Five spins coupled to two boson modes

X and Z are Pauli matrices, a string is a product of them, and a₁ and a₂ annihilate bosons. Enclose the lowest eigenvalue E₀ of
  (a) H = −Z₃Z₅ − 2X₁ − 2X₂ − 4X₃ − 4X₄ − X₅ + a₁†a₁ + (a₁ + a₁†)(2Z₁ + 2Z₂) + 2a₂†a₂ + (a₂ + a₂†)(2Z₁ + Z₄ + Z₅)
  (b) H = Z₃Z₅ − X₁ − 2X₂ − 2X₃ − 3X₄ − 3X₅ + a₁†a₁ + (a₁ + a₁†)(Z₁ + Z₂) + 2a₂†a₂ + (a₂ + a₂†)(2Z₁ − Z₄ + 2Z₅)
  (c) H = Z₃Z₅ − 3X₁ − 3X₂ − 2X₃ − 2X₄ − 4X₅ + a₁†a₁ + (a₁ + a₁†)(Z₁ + 2Z₂) + a₂†a₂ + (a₂ + a₂†)(2Z₁ + 2Z₄ + Z₅)
  (d) H = −2Z₃Z₅ − 2X₁ − 3X₂ − 2X₃ − 2X₄ − 3X₅ + 4a₁†a₁ + (a₁ + a₁†)(2Z₁ + Z₂) + 4a₂†a₂ + (a₂ + a₂†)(Z₁ + 2Z₄ + 2Z₅)

Bounds are rounded outwards (lower ones down, upper ones up). Percentages come from the rounded numbers as printed.

(a) A mode of frequency ω that couples to a spin operator Q has ωa†a + (a + a†)Q = ω(a + Q/ω)†(a + Q/ω) − Q²/ω. The first term is nonnegative, and is dropped. Here Q²/ω is
  (2Z₁ + 2Z₂)²/1 = 8 + 8Z₁Z₂, for a₁
  (2Z₁ + Z₄ + Z₅)²/2 = 3 + 2Z₁Z₄ + 2Z₁Z₅ + Z₄Z₅, for a₂
so H ≥ −11 + K, with K = −Z₃Z₅ − 2X₁ − 2X₂ − 4X₃ − 4X₄ − X₅ − 8Z₁Z₂ − 2Z₁Z₄ − 2Z₁Z₅ − Z₄Z₅. On any set of mutually anticommuting strings P, Σ⟨P⟩² ≤ 1, because the operator Σ⟨P⟩P has the mean Σ⟨P⟩² and squares to that same number. These inequalities can be added with weights. The weighted sets
  5 × {X₁, Z₁Z₂}
  6 × {X₂, Z₁Z₂}
  4 × {X₄, Z₁Z₄}
  3 × {X₅, Z₁Z₅}
  5 × {Z₃Z₅, X₃}
  2 × {X₄, Z₄Z₅}
add up to 5⟨Z₃Z₅⟩² + 5⟨X₁⟩² + 6⟨X₂⟩² + 5⟨X₃⟩² + 6⟨X₄⟩² + 3⟨X₅⟩² + 11⟨Z₁Z₂⟩² + 4⟨Z₁Z₄⟩² + 3⟨Z₁Z₅⟩² + 2⟨Z₄Z₅⟩² ≤ 25. By Cauchy–Schwarz, with each squared coupling divided by its coefficient in that sum,
  ⟨K⟩² ≤ 25·(1/5 + 4/5 + 4/6 + 16/5 + 16/6 + 1/3 + 64/11 + 4/4 + 4/3 + 1/2) = 9085/22,
so E₀ ≥ −31.3213.

For an upper bound, give the spins (⟨Z⟩, ⟨X⟩) = (1, 0), (1, 0), (0.28, 0.96), (0.6, 0.8), (0.96, 0.28), so that ⟨Q⟩ is 4 for a₁ and 3.56 for a₂. A coherent state with a = −⟨Q⟩/ω adds −⟨Q⟩²/ω, and ⟨H⟩ = −0.28·0.96 − 4·0.96 − 4·0.8 − 0.28 − 16 − 0.5·12.6736 = −29.9256.

Hence −31.3213 ≤ E₀ ≤ −29.9256, a gap of 4.7% of the trial energy's depth below the mean over all spin states with no bosons (at 0).

(b) Here Q²/ω is
  (Z₁ + Z₂)²/1 = 2 + 2Z₁Z₂, for a₁
  (2Z₁ − Z₄ + 2Z₅)²/2 = 9/2 − 2Z₁Z₄ + 4Z₁Z₅ − 2Z₄Z₅, for a₂
so H ≥ −13/2 + K, with K = Z₃Z₅ − X₁ − 2X₂ − 2X₃ − 3X₄ − 3X₅ − 2Z₁Z₂ + 2Z₁Z₄ − 4Z₁Z₅ + 2Z₄Z₅. The weighted sets
  4 × {X₂, Z₁Z₂}
  1 × {X₁, Z₁Z₄}
  3 × {X₄, Z₁Z₄}
  1 × {X₁, Z₁Z₅}
  7 × {X₅, Z₁Z₅}
  3 × {Z₃Z₅, X₃}
  4 × {X₄, Z₄Z₅}
add up to 3⟨Z₃Z₅⟩² + 2⟨X₁⟩² + 4⟨X₂⟩² + 3⟨X₃⟩² + 7⟨X₄⟩² + 7⟨X₅⟩² + 4⟨Z₁Z₂⟩² + 4⟨Z₁Z₄⟩² + 8⟨Z₁Z₅⟩² + 4⟨Z₄Z₅⟩² ≤ 23. By Cauchy–Schwarz,
  ⟨K⟩² ≤ 23·(1/3 + 1/2 + 4/4 + 4/3 + 9/7 + 9/7 + 4/4 + 4/4 + 16/8 + 4/4) = 10373/42,
so E₀ ≥ −22.2155.

For an upper bound, give the spins (⟨Z⟩, ⟨X⟩) = (1, 0), (0.8, 0.6), (−0.28, 0.96), (−0.8, 0.6), (0.96, 0.28), so that ⟨Q⟩ is 1.8 for a₁ and 4.72 for a₂. Then ⟨H⟩ = (−0.28)·0.96 − 2·0.6 − 2·0.96 − 3·0.6 − 3·0.28 − 3.24 − 0.5·22.2784 = −20.408.

Hence −22.2155 ≤ E₀ ≤ −20.408, a gap of 8.9% of the trial energy's depth below the mean over all spin states with no bosons (at 0).

(c) Here Q²/ω is
  (Z₁ + 2Z₂)²/1 = 5 + 4Z₁Z₂, for a₁
  (2Z₁ + 2Z₄ + Z₅)²/1 = 9 + 8Z₁Z₄ + 4Z₁Z₅ + 4Z₄Z₅, for a₂
so H ≥ −14 + K, with K = Z₃Z₅ − 3X₁ − 3X₂ − 2X₃ − 2X₄ − 4X₅ − 4Z₁Z₂ − 8Z₁Z₄ − 4Z₁Z₅ − 4Z₄Z₅. The weighted sets
  7 × {X₂, Z₁Z₂}
  8 × {X₁, Z₁Z₄}
  4 × {X₄, Z₁Z₄}
  6 × {X₅, Z₁Z₅}
  3 × {Z₃Z₅, X₃}
  1 × {X₄, Z₄Z₅}
  5 × {X₅, Z₄Z₅}
add up to 3⟨Z₃Z₅⟩² + 8⟨X₁⟩² + 7⟨X₂⟩² + 3⟨X₃⟩² + 5⟨X₄⟩² + 11⟨X₅⟩² + 7⟨Z₁Z₂⟩² + 12⟨Z₁Z₄⟩² + 6⟨Z₁Z₅⟩² + 6⟨Z₄Z₅⟩² ≤ 34. By Cauchy–Schwarz,
  ⟨K⟩² ≤ 34·(1/3 + 9/8 + 9/7 + 4/3 + 4/5 + 16/11 + 16/7 + 64/12 + 16/6 + 16/6) = 3029179/4620,
so E₀ ≥ −39.6060.

For an upper bound, give the spins (⟨Z⟩, ⟨X⟩) = (−1, 0), (−0.96, 0.28), (0.28, 0.96), (−1, 0), (−0.96, 0.28), so that ⟨Q⟩ is −2.92 for a₁ and −4.96 for a₂. Then ⟨H⟩ = 0.28·(−0.96) − 3·0.28 − 2·0.96 − 4·0.28 − 8.5264 − 24.6016 = −37.2768.

Hence −39.6060 ≤ E₀ ≤ −37.2768, a gap of 6.2% of the trial energy's depth below the mean over all spin states with no bosons (at 0).

(d) Here Q²/ω is
  (2Z₁ + Z₂)²/4 = 5/4 + Z₁Z₂, for a₁
  (Z₁ + 2Z₄ + 2Z₅)²/4 = 9/4 + Z₁Z₄ + Z₁Z₅ + 2Z₄Z₅, for a₂
so H ≥ −7/2 + K, with K = −2Z₃Z₅ − 2X₁ − 3X₂ − 2X₃ − 2X₄ − 3X₅ − Z₁Z₂ − Z₁Z₄ − Z₁Z₅ − 2Z₄Z₅. The weighted sets
  5 × {X₂, Z₁Z₂}
  3 × {X₁, Z₁Z₄}
  1 × {X₁, Z₁Z₅}
  2 × {X₅, Z₁Z₅}
  4 × {Z₃Z₅, X₃}
  2 × {Z₃Z₅, X₅}
  4 × {X₄, Z₄Z₅}
  2 × {X₅, Z₄Z₅}
add up to 6⟨Z₃Z₅⟩² + 4⟨X₁⟩² + 5⟨X₂⟩² + 4⟨X₃⟩² + 4⟨X₄⟩² + 6⟨X₅⟩² + 5⟨Z₁Z₂⟩² + 3⟨Z₁Z₄⟩² + 3⟨Z₁Z₅⟩² + 6⟨Z₄Z₅⟩² ≤ 23. By Cauchy–Schwarz,
  ⟨K⟩² ≤ 23·(4/6 + 4/4 + 9/5 + 4/4 + 4/4 + 9/6 + 1/5 + 1/3 + 1/3 + 4/6) = 391/2,
so E₀ ≥ −7/2 − √782/2 ≥ −17.4822.

For an upper bound, give the spins (⟨Z⟩, ⟨X⟩) = (−0.96, 0.28), (−0.28, 0.96), (−0.6, 0.8), (−0.96, 0.28), (−0.8, 0.6), so that ⟨Q⟩ is −2.2 for a₁ and −4.48 for a₂. Then ⟨H⟩ = −2·(−0.6)·(−0.8) − 2·0.28 − 3·0.96 − 2·0.8 − 2·0.28 − 3·0.6 − 0.25·4.84 − 0.25·20.0704 = −14.5876.

Hence −17.4822 ≤ E₀ ≤ −14.5876, a gap of 20% of the trial energy's depth below the mean over all spin states with no bosons (at 0).